Two fermions and an impurity in a one-dimensional trap

Two identical fermions A of mass 4 and an atom B of mass 1 move on a continuous line, each in a harmonic trap with ħ = ω = 1. Pairs repel by gδ(x − x′), with g(AB) = 5. E is the second level of odd parity of the internal motion, without the centre of mass's ½.

Bounds are rounded outwards (lower ones down, upper ones up). Gaps come from the printed numbers.

In mass-scaled coordinates this is a plane oscillator, where a pair of reduced mass μ makes a δ line of strength γ = g√μ: 5√(4/5) = 4.4721 for AB. Each ordering fills a wedge of angle φ, with cos²φ = 2 × (4/5)/4² = 1/10 (71.57°) for AAB and cos²φ = (4/5) × (4/5)/1² = 16/25 (36.87°) for ABA. Free levels are 2, 4, 4, 6, 6, 6, 8, 8, …, and hard cores on all three pairs give 3 + 180°/71.57° in AAB, so 4 ≤ E ≤ 5.516.

In the free states with (2, 1) and (0, 3) quanta along and across AA, √π V = 2 × 4.4721 × [[99/400, 0.1949], [0.1949, 297/400]] ≈ [[2.214, 1.743], [1.743, 6.641]], with eigenvalues 1.610 and 7.245, so first order estimates 4 + 1.610/√π = 4.908.

Weinstein weakens each line by letting it act on only n Hermite modes. With G their free resolvent, each negative eigenvalue of 1/γ + G(ε) is a level lifted above ε. One mode for each line lifts this level by less than 0.01.

Rayleigh–Ritz with polynomials in each wedge's polar coordinates gives upper bounds. Gaps are relative to the shift from 4, about 1.02.
n | trial functions | lower | upper | gap | time
1 | hard cores | 4.00 | 5.52 | 149% | 50 ms
2 | 12 | 5.02 | 5.45 | 42% | 60 ms
4 | 40 | 5.02308 | 5.02341 | 0.032% | 70 ms
8 | 84 | 5.023202 | 5.023227 | 0.0025% | 0.10 s
16 | 180 | 5.0232220 | 5.0232262 | 0.00041% | 0.20 s
32 | 288 | 5.02322537 | 5.02322610 | 7.2×10⁻⁵% | 0.52 s
So 5.02322537 ≤ E ≤ 5.02322610.

The same methods enclose the other low levels of this symmetry.
level | free | bounds (lower at n = 8) | all cores hard
lowest | 2 | [3.319964, 3.320007] | 1 + 180°/71.57° ≈ 3.515 in AAB
third | 4 | [5.30458, 5.30476] | 1 + 180°/36.87° ≈ 5.882 in ABA
fourth | 6 | [6.003116, 6.003117] | 1 + 360°/71.57° ≈ 6.030 in AAB
fifth | 6 | [6.931602, 6.931681] | 5 + 180°/71.57° ≈ 7.515 in AAB
sixth | 6 | [7.28151, 7.28198] | 3 + 180°/36.87° ≈ 7.882 in ABA

Scaling all couplings:
g(AB) | lower at n = 16 | upper
0.5 | 4.1003138 | 4.1003140
2.5 | 4.5890107 | 4.5890129
10 | 5.364141 | 5.364159
50 | 5.493971 | 5.493999